Ground-state bootstrap of a Kerr oscillator with one-, two- and four-photon driving

A bosonic mode a has, with no cut-off on the number of quanta,
  H = a†²a² − a†a − 0.25(a† + a) + 0.25(a†² + a²) − 0.25(a†⁴ + a⁴).
Bound its lowest eigenvalue E₀ on both sides.

Bounds, including derived ones, are rounded outwards (lower ones down, upper ones up). Widths and growth factors come from the printed numbers, and keep two significant digits.

Means are taken in a ground state, averaged over complex conjugation, so they are real. The equation of motion is
  [a, H] = −a†³ + 2a†a² + 0.5a† − a − 0.25
For y(m, n) = ⟨a†ᵐaⁿ⟩, stationarity is the recursion
  n y(m + 3, n − 1) + 2(m − n) y(m + 1, n + 1) − m y(m − 1, n + 3) + 1.5n(n − 1) y(m + 2, n − 2) − 0.5n y(m + 1, n − 1) + (m − n)(m + n − 2) y(m, n) + 0.5m y(m − 1, n + 1) − 1.5m(m − 1) y(m − 2, n + 2) + 0.25n y(m, n − 1) − 0.25m y(m − 1, n) + n(n − 2)(n − 1) y(m + 1, n − 3) − 0.25n(n − 1) y(m, n − 2) + 0.25m(m − 1) y(m − 2, n) − m(m − 2)(m − 1) y(m − 3, n + 1) + 0.25n(n − 3)(n − 2)(n − 1) y(m, n − 4) − 0.25m(m − 3)(m − 2)(m − 1) y(m − 4, n) = 0
Some of its first cases, as ⟨[O, H]⟩ = 0, are
  O = a: −⟨a³⟩ + 2⟨a†a²⟩ − 0.5⟨a⟩ − 0.25 = 0
  O = a²: 2⟨a†a³⟩ − 3⟨a²⟩ + ⟨a†a⟩ − 0.5⟨a⟩ + 0.5 = 0
  O = a†a²: ⟨a⁵⟩ − 2⟨a†a⁴⟩ + 2⟨a†²a³⟩ − 3.5⟨a³⟩ + 2⟨a†a²⟩ + 0.25⟨a²⟩ − 0.5⟨a†a⟩ + 0.5⟨a⟩ = 0
  O = a³: 6⟨a†a⁴⟩ − 3⟨a†²a³⟩ + 3⟨a³⟩ − 7.5⟨a†a²⟩ − 0.75⟨a²⟩ − 4.5⟨a⟩ = 0
No operator lowers the ground energy, so ⟨O†[H, O]⟩ ≥ 0:
  O = a: ⟨a⁴⟩ − 2⟨a†²a²⟩ − 0.5⟨a²⟩ + ⟨a†a⟩ + 0.25⟨a⟩ ≥ 0
  O = a†: −⟨a⁴⟩ + 2⟨a†²a²⟩ + 0.5⟨a²⟩ + 3⟨a†a⟩ − 0.25⟨a⟩ − 1 ≥ 0
  O = a†a: 4⟨a⁴⟩ − ⟨a²⟩ + 0.25⟨a⟩ ≥ 0
  O = a²: 2⟨a†a⁵⟩ − 4⟨a†³a³⟩ + 3⟨a⁴⟩ − ⟨a†a³⟩ + 0.5⟨a†a²⟩ − 0.5⟨a²⟩ ≥ 0
  O = a†²: −2⟨a†a⁵⟩ + 4⟨a†³a³⟩ − 7⟨a⁴⟩ + ⟨a†a³⟩ + 24⟨a†²a²⟩ − 0.5⟨a†a²⟩ + 2.5⟨a²⟩ + 24⟨a†a⟩ − ⟨a⟩ ≥ 0

For a short certificate, H equals −3 + v†Gv, where the positive pivots of G's Gaussian elimination show that it is a sum of squares:
  v = (a², a†a, a†², a, a†, 1), G = [0.524, −0.0628, −0.25, −0.122, −0.0641, 0.37; −0.0628, 0.353, 0.0628, 0.0833, 0.0085, −0.952; −0.25, 0.0628, 0.123, 0.0641, 0.0302, −0.262; −0.122, 0.0833, 0.0641, 0.0477, 0.0164, −0.269; −0.0641, 0.0085, 0.0302, 0.0164, 0.0113, −0.0499; 0.37, −0.952, −0.262, −0.269, −0.0499, 2.7427], pivots ≈ 0.52, 0.35, 6.0×10⁻⁴, 0.0050, 0.0030, 0.094
So E₀ ≥ −3.

By themselves, squares O†O with O above degree 2 add nothing, since their leading terms can't cancel. They count in the rows that impose both ⟨O†O⟩ ≥ 0 and ⟨O†[H, O]⟩ ≥ 0. The table has the least and greatest ⟨H⟩ that the constraints allow, for all O up to a degree, from exactly checked semidefinite duals. The width between them is relative to 0.819, the best upper bound's gain over the best coherent state, whose energy is about −1.134.

constraints | free moments | lower | upper | width | seconds
squares only | 8 | −2.877 | none | — | 0.02
both, degree 2 | 9 | −2.877 | 0.011 | 3.5 | 0.03
both, degree 3 | 12 | −2.366 | −0.601 | 2.2 | 0.06
both, degree 4 | 15 | −1.953108 | −1.554 | 0.49 | 0.1
both, degree 5 | 18 | −1.953045706 | −1.9515 | 0.0019 | 0.2
both, degree 6 | 21 | −1.953045685 | −1.953045684 | 1.2×10⁻⁹ | 0.6

A trial state with 70 oscillator states gives E₀ ≤ −1.953045684. With constraints left out at degree 5, and a looser tolerance that alone can cost up to 9×10⁻⁹, each bound's distance from the opposite end of the best interval, [−1.953045685, −1.953045684], grows by the factor in brackets:

restriction | lower | upper
O above degree 2 only annihilates | −2.635 (×3.1×10⁷) | −0.028 (×1200)
O above degree 2 has at most one creation operator | −2.543 (×2.7×10⁷) | −0.058 (×1200)
⟨O†[H, O]⟩ ≥ 0 only to degree 4, stationarity kept | −1.953045713 (×1.3) | −1.9431 (×6.4)
⟨O†O⟩ only to degree 4 | −1.9530487 (×140) | −1.850 (×67)

With ⟨H⟩ at most the trial state's energy, the constraints bound other means, beside uncertified values.

mean of | certified at degree 5 | an optimum with squares only
a†a | [1.50678, 1.50679] | 2.55
a†²a² | [2.24590, 2.24591] | 4.25
a† + a | [0.65020, 0.65021] | 1.03
a†² + a² | [−1.92589, −1.92588] | −0.83

The best coherent state, rounded to a = −1.2i, gives E₀ ≤ −1.123. On the Fock states |1⟩, |2⟩, |3⟩, |5⟩, |6⟩,
  H = [−1, −0.25√2, 0.25√6, −0.5√30, 0; −0.25√2, 0, −0.25√3, 0, −1.5√10; 0.25√6, −0.25√3, 3, 0.5√5, 0; −0.5√30, 0, 0.5√5, 15, −0.25√6; 0, −1.5√10, 0, −0.25√6, 24],
and the vector (1, 0.38, −0.14, 0.18, 0.07) gives E₀ ≤ −1.69. The ratio ⟨a†²a²⟩/⟨a†a⟩² is in [0.9892, 0.9893], so the number distribution is narrower than Poisson's.